Lowest level of a quantum-well structure with 450 meV barriers

In this cross-section the outer rectangles reach to infinity. The inner columns are 3, 8 and 6 nm wide, and the inner rows, from the top, 6 and 6 nm high.

  1    2    3    4    5
 [6]  [7]  [8]  [9]  10
 11  [12]  13  [14] [15]
 16   17   18   19   20

Brackets mark the well material, with V = 0 and effective mass m = 0.025. Elsewhere V = 450 meV and m = 0.067. Bound the lowest level E of −∇·c∇ + V in the plane, where c = (38.1/m) meV·nm², and its binding energy below the continuum of the quantum wells. Then bound the probabilities of some well-occupied rectangles.

Bounds, including those on the binding energy and probabilities, are rounded outwards (lower ones down, upper ones up). Gaps, binding energies and the probabilities' ranges come from the printed bounds.

In meV and nm, c = 1524 in the well and 568.7 outside. Motion along any one column or row costs at least that line's one-dimensional lowest level ε.

line | well widths | ε ≥
column 1, 6, 11, 16 | 6 nm | 112.2
column 2, 7, 12, 17 | 12 nm | 47.4
column 3, 8, 13, 18 | 6 nm | 112.2
column 4, 9, 14, 19 | 12 nm | 47.4
column 5, 10, 15, 20 | 6 nm | 112.2
row 1, 2, 3, 4, 5 | no well | 450
row 6, 7, 8, 9, 10 | unbounded | 0
row 11, 12, 13, 14, 15 | 3 nm and unbounded | 0
row 16, 17, 18, 19, 20 | no well | 450

The outermost lines put the continuum's edge between 112.271 and 112.272. With ε as the potential along the other axis, and the smaller c throughout, the adiabatic bound is E ≥ 81.9 by columns and 27.5 by rows. Hard walls around a 6 nm strip give E ≤ 1524×π²/36 ≤ 417.9, too high to show binding.

Hersch's method gives each shared border its own number p, and adds p∫ψ² over that border to the energy on one side and −p∫ψ² on the other, which changes nothing in total. Each rectangle then separates into intervals with these Robin coefficients at their ends (c∂ψ/∂n + pψ = 0), and E is at least the lowest rectangle's level. The table gives each interval's two coefficients and its ground state, with rounded constants and coordinates measured within the rectangle, and adds up the exact levels, each rounded down.

rectangle | x ends: ground state | y ends: ground state | level ≥
1 | (open, −40): exp(0.0703x) | (−440, open): exp(−0.774y) | 450 − 2.9 − 340.5 = 106.6
2 | (40, −50): cosh(0.111x + 0.75) | (−440, open): exp(−0.774y) | 450 − 7.0 − 340.5 = 102.5
3 | (50, −10): cos(0.0779x − 0.85) | (−450, open): exp(−0.791y) | 450 + 3.4 − 356.2 = 97.2
4 | (10, 430): sin(0.226(6−x) + 0.29) | (−460, open): exp(−0.809y) | 450 + 29.1 − 372.2 = 106.9
5 | (−430, open): exp(−0.756x) | (−90, open): exp(−0.158y) | 450 − 325.2 − 14.3 = 110.5
6 | (open, −130): exp(0.0853x) | (400, 440): cos(0.267y − 0.78) | −11.1 + 108.5 = 97.4
7 | (130, −100): sin(0.0308x + 0.35) | (300, 440): cos(0.252y − 0.66) | 1.4 + 97.1 = 98.5
8 | (100, −80): sinh(0.0418x + 0.75) | (320, 450): cos(0.257y − 0.69) | −2.7 + 100.4 = 97.7
9 | (80, 260): cos(0.176x − 0.29) | (20, 460): sin(0.183(6−y) + 0.54) | 47.3 + 50.9 = 98.2
10 | (−260, open): exp(−0.457x) | (−360, 90): cosh(0.633(6−y) + 0.26) | 450 − 118.9 − 228.2 = 102.9
11 | (open, −200): exp(0.352x) | (80, −400): cosh(0.704y + 0.20) | 450 − 70.4 − 281.6 = 98.0
12 | (200, 290): cos(0.314x − 0.40) | (560, −300): sinh(0.183y + 0.55) | 150.0 − 50.9 = 99.1
13 | (−290, −310): cosh(0.550x − 1.6) | (120, −320): cosh(0.563y + 0.39) | 450 − 171.8 − 180.5 = 97.7
14 | (310, 100): cos(0.191x − 0.82) | (470, −20): sin(0.166y + 0.49) | 55.6 + 42.1 = 97.7
15 | (−100, open): exp(−0.0656x) | (440, 360): cos(0.262y − 0.83) | −6.6 + 104.2 = 97.6
16 | (open, −440): exp(0.774x) | (open, −80): exp(0.141y) | 450 − 340.5 − 11.3 = 98.2
17 | (440, 430): cos(0.602x − 0.91) | (open, −560): exp(0.985y) | 450 + 206.3 − 551.5 = 104.8
18 | (−430, −430): cosh(0.760x − 3.0) | (open, −120): exp(0.211y) | 450 − 328.2 − 25.4 = 96.4
19 | (430, 40): sin(0.253x + 0.32) | (open, −470): exp(0.827y) | 450 + 36.4 − 388.5 = 97.9
20 | (−40, open): exp(−0.0703x) | (open, −440): exp(0.774y) | 450 − 2.9 − 340.5 = 106.6

Hence E ≥ 96.4, set by rectangle 18. Subdividing tightens this. Each row below uses the optimal p on its grid for the lower bound, and Rayleigh–Ritz with piecewise biquadratic functions for the upper one. Those end in exponential tails.

parts per inner side | per open side | numbers p | lower | upper | gap/binding | time
1 | 1 | 31 | 98.2 | 113.5 | 198% | 6 ms
2 | 2 | 142 | 102.6 | 105.5 | 37% | 20 ms
4 | 4 | 604 | 103.99 | 104.64 | 8.4% | 50 ms
8 | 8 | 2488 | 104.38 | 104.55 | 2.2% | 0.3 s
16 | 17 | 10676 | 104.492 | 104.534 | 0.54% | 1.9 s

It binds by 7.737 to 7.780 meV (the table divides by the first), where the adiabatic bound allows 30.4 and the certificate 15.9.

Add a potential ±v where the ground state has probability P. As a trial state it gives E(±v) ≤ E ± vP, so with E ≤ 104.534, Hersch's lower bounds on E(+v) and E(−v) confine P.

place | v | E(+v) ≥ | E(−v) ≥ | proved range of P | best trial state
15 | 5 | 105.310 | 103.146 | 15.5% to 27.8% | 21.3%
8 | 5 | 105.294 | 103.380 | 15.2% to 23.1% | 19.0%
9 | 5 | 105.271 | 103.432 | 14.7% to 22.1% | 18.3%
14 | 5 | 105.230 | 103.468 | 13.9% to 21.4% | 17.5%
the barrier | 5 | 104.881 | 103.881 | 6.9% to 13.1% | 10.0%